Sharing out the kinetic energy in He₂H₆⁹⁺ as a piece of the square lattice

Nuclei 1–8, of charges 2, 1, 1, 1, 1, 1, 1, 2, are fixed in the xy plane at (0,1), (1,0), (1,1), (1,2), (2,0), (2,1), (2,2) and (3,1), in units of 0.6. An electron in ℝ³, at distances r₁, …, r₈ from them, has H = −½Δ − 2/r₁ − 1/r₂ − … − 1/r₇ − 2/r₈ in atomic units. How well do fragments of fewer than 8 nuclei bound its ground energy E from below?

Bounds are rounded outwards (lower ones down, upper ones up). Gaps, and the percentages of them closed, come from the printed bounds.

The point group D₂h makes the sites within {1,8}, {2,4,5,7} and {3,6} equivalent. The distances are
site | to 1 | to 2 | to 3 | to 4 | to 5 | to 6 | to 7 | to 8
1 | 0 | 0.849 | 0.6 | 0.849 | 1.34 | 1.2 | 1.34 | 1.8
2 | 0.849 | 0 | 0.6 | 1.2 | 0.6 | 0.849 | 1.34 | 1.34
3 | 0.6 | 0.6 | 0 | 0.6 | 0.849 | 0.6 | 0.849 | 1.2

If H is an average of Hamiltonians with charges on fewer sites, E is at least the average of their ground energies, since H's ground state is a trial state for each of these fragments. If each fragment's weight is shared among its images under D₂h, it's enough to match the total charges 4 on {1,8}, 4 on {2,4,5,7} and 2 on {3,6}. Single atoms do best with charge 10 each and the weights 2/5, 2/5 and 1/5, which gives E ≥ −50. For more sites, a search with linear programs picks weights, and charges in steps of 0.5. Beyond pairs it skips some sets of sites, favouring the most spread out. Pairs are certified in spheroidal coordinates, larger fragments by Birman–Schwinger.

With nearest-neighbour pairs:
−½Δ − 6/r₁ − 3/r₃ (sites 0.6 apart) ≥ −23.16, weight 2/3
−½Δ − 6/r₂ − 6/r₅ (sites 0.6 apart) ≥ −30.08, weight 1/3
The charges add up: (2/3)(6) = 4 on {1,8}; (1/3)(12) = 4 on {2,4,5,7}; (2/3)(3) = 2 on {3,6}. So E ≥ −(2/3)(23.16) − (1/3)(30.08) ≥ −25.47.

With all pairs:
−½Δ − 5/r₁ − 5/r₆ (sites 1.2 apart) ≥ −16.97, weight 2/5
−½Δ − 5/r₁ − 5/r₈ (sites 1.8 apart) ≥ −15.31, weight 1/5
−½Δ − 5/r₂ − 5/r₇ (sites 1.34 apart) ≥ −16.41, weight 2/5
The charges add up: (2/5)(5) + (1/5)(10) = 4 on {1,8}; (2/5)(10) = 4 on {2,4,5,7}; (2/5)(5) = 2 on {3,6}. So E ≥ −(2/5)(16.97) − (1/5)(15.31) − (2/5)(16.41) ≥ −16.42.

With triples:
−½Δ − 2.5/r₁ − 2.5/r₃ − 3.5/r₈ (sites 0.6, 1.8, 1.2 apart) ≥ −10.41, weight 4/21
−½Δ − 3/r₁ − 3/r₃ − 4/r₈ ≥ −13.28, weight 5/21
−½Δ − 3.5/r₁ − 3.5/r₅ − 3.5/r₇ (sites 1.34, 1.34, 1.2 apart) ≥ −12.49, weight 50/147
−½Δ − 3.5/r₂ − 3.5/r₄ − 3.5/r₆ (sites 1.2, 0.849, 0.849 apart) ≥ −15.37, weight 34/147
The charges add up: (4/21)(6) + (5/21)(7) + (50/147)(3.5) = 4 on {1,8}; (50/147)(7) + (34/147)(7) = 4 on {2,4,5,7}; (4/21)(2.5) + (5/21)(3) + (34/147)(3.5) = 2 on {3,6}. So E ≥ −(4/21)(10.41) − (5/21)(13.28) − (50/147)(12.49) − (34/147)(15.37) ≥ −12.95.

With quadruples:
−½Δ − 2.5/r₁ − 2.5/r₂ − 2.5/r₇ − 2.5/r₈ (sites 0.849, 1.34, 1.8, 1.34, 1.34, 0.849 apart) ≥ −10.86, weight 2/85
−½Δ − 3/r₁ − 3/r₂ − 3/r₇ − 3/r₈ ≥ −13.72, weight 19/85
−½Δ − 2.5/r₁ − 2/r₃ − 3/r₅ − 3/r₇ (sites 0.6, 1.34, 1.34, 0.849, 0.849, 1.2 apart) ≥ −13.14, weight 36/85
−½Δ − 2/r₁ − 2/r₃ − 1.5/r₆ − 2.5/r₈ (sites 0.6, 1.2, 1.8, 0.6, 1.2, 0.6 apart) ≥ −9.79, weight 28/85
The charges add up: (2/85)(5) + (19/85)(6) + (36/85)(2.5) + (28/85)(4.5) = 4 on {1,8}; (2/85)(5) + (19/85)(6) + (36/85)(6) = 4 on {2,4,5,7}; (36/85)(2) + (28/85)(3.5) = 2 on {3,6}. So E ≥ −(2/85)(10.86) − (19/85)(13.72) − (36/85)(13.14) − (28/85)(9.79) ≥ −12.12.

All 8 nuclei together, with 14 Sturmian shells each, give −11.4520 ≤ E ≤ −11.4466 in 1.9 s. Gaps are measured from −11.4466.
fragments | site sets tried | lower | gap/(−E) | previous gap closed | added time
atoms | 3 | −50 | 337% | – | –
nearest-neighbour pairs | 4 | −25.47 | 123% | 64% | 0.3 s
all pairs | 11 | −16.42 | 43% | 65% | 0.3 s
triples | 9 | −12.95 | 13% | 70% | 9.0 s
quadruples | 10 | −12.12 | 5.9% | 55% | 19 s

By weight, the chosen pairs are 1.38 apart, against 0.958 over all 28 pairs. Searching again without one pair and its equivalents takes −16.42 to −17.17 for {1,6}, −16.64 for {2,7} and −16.64 for {1,8}. The pair bound lets each fragment choose its own state, with these uncertified moments:
state | ⟨−½Δ⟩ | ⟨1/r⟩ at 1,8 | ⟨1/r⟩ at 2,4,5,7 | ⟨1/r⟩ at 3,6
{1,6}, charges 5, 5 | 11.5 | 2.84 | – | 2.84
{1,8}, charges 5, 5 | 12.3 | 2.76 | – | –
{2,7}, charges 5, 5 | 11.8 | – | 2.82 | –
all 8 | 2.9 | 1.22 | 1.38 | 1.96
On average they pay 11.8 of kinetic energy for 28.2 of attraction, where the real state pays 2.9 for 14.3.

The nuclei repel by at least 47.15, so the −25.47 from nearest-neighbour pairs, unlike the atoms' bound, puts this geometry above −2, the energy of He⁺ and 7 distant bare nuclei.